Relaxation rate of a facilitated spin chain with a softened constraint

In equilibrium the sites of an infinite chain independently hold 0 or 1, with probabilities 1/3 and 2/3. Site i is redrawn at rate 1 if at least one of the sets {i + 3} and {i − 1, i + 1, i + 2} holds only 1's, and at rate 1/10 otherwise. Bound the generator's gap Δ.

All bounds are rounded outwards (lower ones down, upper ones up). The percentage width comes from the printed bounds, as does the percentage after “at least”, which is rounded down.

Minus the generator is H = Σhᵢ, where hᵢ = g(1 − average over site i), and the rate g depends on the context, which is written with a dot for that site. Comparison with independent sites gives Δ ≥ 1/10.

On 2 free sites (in parentheses) between fixed ones, the nonzero blocks of H are
0(00,01,10,11)000 (and 2 more with this spectrum): [[4,−2,−2,0], [−1,3,0,−2], [−1,0,3,−2], [0,−1,−1,2]]/30, eigenvalues 0, 1/10 (×2), 1/5
0(00,01,10,11)001 (and 4 more with this spectrum): [[22,−20,−2,0], [−10,12,0,−2], [−1,0,21,−20], [0,−1,−10,11]]/30, eigenvalues 0, 1/10, 1, 11/10
0(00,01,10,11)011 (and 3 more with this spectrum): [[4,−2,−2,0], [−1,3,0,−2], [−1,0,3,−2], [0,−1,−1,2]]/3, eigenvalues 0, 1 (×2), 2
0(00,01,10,11)110 (and 2 more with this spectrum): [[22,−2,−20,0], [−1,21,0,−20], [−10,0,30,−20], [0,−10,−10,20]]/30, eigenvalues 0, 1/2, 1, 8/5
1(00,01,10,11)100: [[4,−2,−2,0], [−1,21,0,−20], [−1,0,3,−2], [0,−10,−1,11]]/30, characteristic polynomial x(10x − 1)(100x² − 120x + 17), eigenvalues 0, 1/10, (6 − √19)/10, (6 + √19)/10

On 3 free sites, the slowest blocks of H are
0(000,001,010,011,100,101,110,111)000: [[6,−2,−2,0,−2,0,0,0], [−1,5,0,−2,0,−2,0,0], [−1,0,5,−2,0,0,−2,0], [0,−1,−1,4,0,0,0,−2], [−1,0,0,0,5,−2,−2,0], [0,−1,0,0,−1,4,0,−2], [0,0,−1,0,−1,0,4,−2], [0,0,0,−1,0,−1,−1,3]]/30, eigenvalues 0, 1/10 (×3), 1/5 (×3), 3/10
0(000,001,010,011,100,101,110,111)001 (and 1 more with this spectrum): [[24,−20,−2,0,−2,0,0,0], [−10,14,0,−2,0,−2,0,0], [−1,0,23,−20,0,0,−2,0], [0,−1,−10,13,0,0,0,−2], [−1,0,0,0,23,−20,−2,0], [0,−1,0,0,−10,13,0,−2], [0,0,−1,0,−1,0,22,−20], [0,0,0,−1,0,−1,−10,12]]/30, eigenvalues 0, 1/10 (×2), 1/5, 1, 11/10 (×2), …
0(000,001,010,011,100,101,110,111)011: [[42,−20,−20,0,−2,0,0,0], [−10,32,0,−20,0,−2,0,0], [−10,0,32,−20,0,0,−2,0], [0,−10,−10,22,0,0,0,−2], [−1,0,0,0,41,−20,−20,0], [0,−1,0,0,−10,31,0,−20], [0,0,−1,0,−10,0,31,−20], [0,0,0,−1,0,−10,−10,21]]/30, eigenvalues 0, 1/10, 1 (×2), 11/10 (×2), 2, …

Upper bounds. A test function Σₓe^(ikx)uₓ gives Δ ≤ f/S, its Dirichlet form over its variance, per site. Below, [w] is 1 where the string w occurs and 0 elsewhere. For u = [0] at k = 0, f sums probability × rate × |change|² over one direction of each move that contributes: (1→0)000 2/81 × 1/30 × 1; (1→0)001 4/81 × 1/3 × 1; (1→0)010 4/81 × 1/30 × 1; (1→0)011 8/81 × 1/3 × 1; (1→0)100 4/81 × 1/30 × 1; (1→0)101 8/81 × 1/3 × 1; 0(1→0)110 8/243 × 1/30 × 1; 0(1→0)111 16/243 × 1/3 × 1; 1(1→0)11 16/81 × 1/3 × 1. S is the Fourier sum of the covariances at all distances, and both come from unrounded values. The best few distinct bounds from each length of string, with k the best multiple of π/2 or π/3 for each u:
u | mean | covariance at distance 0, 1, … | k | S | f | Δ ≤
[0] | 1/3 | 2/9 | 0 | 2/9 | 71/405 | 71/90
[00] | 1/9 | 8/81, 2/81 | 0 | 4/27 | 56/405 | 14/15
[01] | 2/9 | 14/81, −4/81 | π | 22/81 | 11/45 | 9/10
[010] | 2/27 | 50/729, −4/729, 8/729 | π | 74/729 | 79/729 | 79/74
[101] | 4/27 | 92/729, −16/729, 8/729 | π | 140/729 | 632/3645 | 158/175
[1100] | 4/81 | 308/6561, −16/6561, −16/6561, −16/6561 | π/3 | 340/6561 | 1708/32805 | 427/425
[00100] | 2/243 | 482/59049, −4/59049, −4/59049, 32/59049, … | 2π/3 | 182/19683 | 0.01085 | 1.18
[000000] | 1/729 | 0.00137, 0.000455, 80/531441, 26/531441, … | 0 | 0.00272 | 0.00346 | 1.28
Optimizing u on 2, 3, 7, 9 sites (2, 4, 64, 256 parameters, 0.5 s) gives Δ ≤ 0.770, 0.764, 0.519, 0.513 at k = 0.

Lower bounds. Let εₘ be the least nonzero level of m consecutive terms with the worst fixed boundary. Terms more than 3 apart commute, so their products are ≥ 0, and ‖h‖ ≤ 1. Squaring the block and adding its translates, as Knabe did, then gives Δ ≥ (mεₘ − 3²)/(m − 3), which no length below makes positive. More flexibly, a semidefinite program makes Σᵢⱼhᵢhⱼ/(m − |i − j|) − γΣhᵢ/m + Y⊗1 − 1⊗Y ≥ 0 on the block, where Y acts on the excited states of m − 1 terms, within each class of strings that they connect. Over all translates Y cancels and only distant products are missing, so H² ≥ γH and Δ ≥ γ.
m | largest matrix | εₘ ≥ | that boundary | unknowns in Y | γ | seconds
4 | 16 | 1/10 | 0…000 | 448 | 0.246 | 0.1
5 | 32 | 1/10 | 0…000 | 1920 | 0.318 | 2
6 | 64 | 1/10 | 0…000 | 7936 | 0.374 | 79
7 | 128 | 0.099999 | 0…000 | – | not run | 0.1
8 | 256 | 0.099999 | 0…000 | – | not run | 0.6

What mattered at m = 5. Each version of that inequality is limited by a worst block state (uncertified), whose products at distance 0, 1, … add up to about the best γ, in units of its energy. With Y = 0 it has 66, ≈0, ≈0, 34, ≈0% of its energy on successive terms (averaged over degenerate states), whereas Y forces equal shares.
version | % of its energy in the leading contexts | products by distance | γ
Y = 0 | 0·111: 26, 0·101: 15, 0·011: 13, 1·101: 8, the rest: 38 | 0.866, ≈0, ≈0, −0.913, ≈0 | none
no products beyond distance 3 | 0·100: 16, 1·010: 11, 1·011: 11, 1·110: 11, the rest: 51 | 0.487, −0.086, 0.028, −0.165 | 0.263
full | 0·100: 24, 0·000: 15, 1·010: 13, 1·000: 10, the rest: 38 | 0.298, −0.068, 0.031, 0.026, 0.032 | 0.318

So 0.374 ≤ Δ ≤ 0.513, a width of 27% of the upper bound. The level ε₈ ≤ 0.100001, with ≈0, ≈0, ≈0, ≈0, ≈0, ≈0, 40, 60% of its energy on successive terms (averaged over its degenerate states), lies at least 73% below Δ: the ends put it inside the bulk gap.